Pairing of 8 active electrons in levels of a periodic 4×4 tight-binding lattice: quasi-spin bounds

The model keeps five levels at ε = 0, 2, 4, 6, 8 (in model units), with room for Ω = 1, 4, 6, 4, 1 time-reversed pairs. All 8 electrons are paired (seniority 0). With p_j pairs in level j, and S₊ = Σ S_j₊ creating a pair in any state,
H = 4 p₂ + 8 p₃ + 12 p₄ + 16 p₅ − G S₊S₋, G = 2.5.
Bound the lowest energy E in this sector.

Bounds are rounded outwards (lower ones down, upper ones up), and the terms that go into them to the safe side. Gaps come from the printed numbers, unless stated otherwise.

The levels are quasi-spins 1/2, 2, 3, 2, 1/2, with S_j₊S_j₋ = p_j(Ω_j − p_j + 1). The Fermi sea p = (1, 3, 0, 0, 0) gives E ≤ 12 − 2.5·(1·1 + 3·2) = −5.5. The total quasi-spin is ≤ 8, so its Casimir gives S₊S₋ ≤ 4·13 = 52 and E ≥ 12 − 2.5·52 = −118. The state φ that attains 52 fills each level to 1/4, and has energy (1/4)·128 − 130 ≤ −98.0.

Pair vibrations (RPA). Close the lowest level, with one pair and energy 0. Let b = S_j₋/√Ω_j above and S_j₊/√Ω_j below. Then b†b is at most the number of excitations and [b, b†] ≤ 1, so Bogoliubov's sum of squares for true bosons, if stable, still bounds H from below. Give the bosons the coupling 0.25, and bound the other 2.25 of G by the Casimir. The modes solve
1/z + 4/(4 − z) + 6/(8 − z) + 4/(12 − z) + 1/(16 − z) = 1/0.25.
At z = 2.02 the left side is at most 0.496 + 2.021 + 1.004 + 0.401 + 0.072 < 1/0.25, so this chemical potential is stable, and the root below that is ≤ 0.64. Its shift from the closed level gives the zero-point energy, and the three extra pairs count at the chemical potential, so E ≥ 0 + 3·2.02 − (0.64 − 0) − 2.25·52 ≥ −111.6.

Two-level pieces. Write H as a sum of four pieces, each with one step of the spectrum and a share of G, so that E is at least the sum of their minima. With q pairs above level k, a piece is tridiagonal in q, for two quasi-spins that Perron–Frobenius makes maximal.
k | piece | quasi-spins | q | lowest ≥
1 | 4 q − 0.525 S₊S₋ | 1/2, 15/2 | 3 to 4 | −12.74
2 | 4 q − 0.9 S₊S₋ | 5/2, 11/2 | 0 to 4 | −36.61
3 | 4 q − 0.8 S₊S₋ | 11/2, 5/2 | 0 to 4 | −37.40
4 | 4 q − 0.275 S₊S₋ | 15/2, 1/2 | 0 to 1 | −13.74
Piece 1 has diagonal (−9, −9.2) and off-diagonal −0.525·(√48). Shifted by 12.74, its pivots are 3.74, 0.0026 > 0.
Piece 2 has diagonal (−7.2, −14, −17.2, −16.8, −12.8) and off-diagonal −0.9·(√88, √180, √216, √160). Shifted by 36.61, its pivots are 29.4, 20.2, 12.2, 5.45, 0.048 > 0.
Piece 4 has diagonal (−13.2, −7) and off-diagonal −0.275·(√48). Shifted by 13.74, its pivots are 0.540, 0.018 > 0.
Summing all four, E ≥ −100.49.

Schur complement. The state φ draws 4 of 16 places without replacement, so its energy variance is (4·12/15)·[1280/16 − (128/16)²] ≤ 51.2. Orthogonal to φ the quasi-spin is ≤ 7, so S₊S₋ ≤ 3·12 and H ≥ 12 − 2.5·36 = −78. The lower root of (−98 − E)(−78 − E) = 51.2 gives E ≥ −100.30.

Barta. No off-diagonal element of H is positive, so E is at least the least local energy Hψ/ψ of any ψ > 0. With the amplitude Π x_j^p_j on each placement of the 4 pairs, Hψ/ψ = Σ 2ε_j p_j − G[4 + (Σ p_j/x_j)(Σ (Ω_j − p_j) x_j)]. For x = 1, 0.8927, 0.8043, 0.7318, 0.6706, the five lowest of the 41 fillings p and the highest are
(0, 0, 0, 4, 0): 48 − 2.5·(4 + 5.46598·10.0672) ≥ −99.568
(0, 4, 0, 0, 0): 16 − 2.5·(4 + 4.48079·9.4236) ≥ −99.563
(0, 0, 0, 3, 1): 52 − 2.5·(4 + 5.59069·10.1284) ≥ −99.562
(0, 0, 4, 0, 0): 32 − 2.5·(4 + 4.97327·9.7772) ≥ −99.562
(1, 3, 0, 0, 0): 12 − 2.5·(4 + 4.3606·9.3163) ≥ −99.562
(1, 1, 0, 1, 1): 32 − 2.5·(4 + 4.9779·9.6993) ≥ −98.706
So E ≥ −99.568.

The projected BCS state (S₁₊ + 0.9 S₂₊ + 0.81 S₃₊ + 0.73 S₄₊ + 0.67 S₅₊)⁴|0⟩/4! has a squared norm of about 366, the t⁴ coefficient of (1 + t) (1 + 0.81 t)⁴ (1 + 0.6561 t)⁶ (1 + 0.5329 t)⁴ (1 + 0.4489 t). It has ⟨p⟩ ≈ 0.340, 1.17, 1.48, 0.833, 0.180 and, from unrounded values, Σ 2ε_j⟨p_j⟩ ≤ 29.3878 and ⟨S₊S₋⟩ ≥ 51.46564, so E ≤ 29.3878 − 2.5·51.46564 ≤ −99.276. Barta's least and greatest local energies Hψ/ψ for a converged ψ > 0 (41 components, 20 ms) give −99.278 ≤ E ≤ −99.277, with ⟨p⟩ ≈ 0.340, 1.16, 1.48, 0.841, 0.180. That upper bound is a gain of 93.777 on the sea, of which this projected state misses 0.0011%.

The column G = 2.5 gives the gap from each lower bound above to −99.277, as a share of that gain. The other two use their own gains, and retuned, unrounded bounds.
method | G = 0.625 | G = 2.5 | G = 10 | time
Casimir | 115% | 20% | 4.6% | <1 ms
bosons | 66% | 13% | 3.1% | 0.1 s
two-level pieces | 21% | 1.3% | 0.073% | 60 ms
Schur | 67% | 1.1% | 0.010% | <1 ms
Barta | 7.4% | 0.31% | 0.016% | 30 ms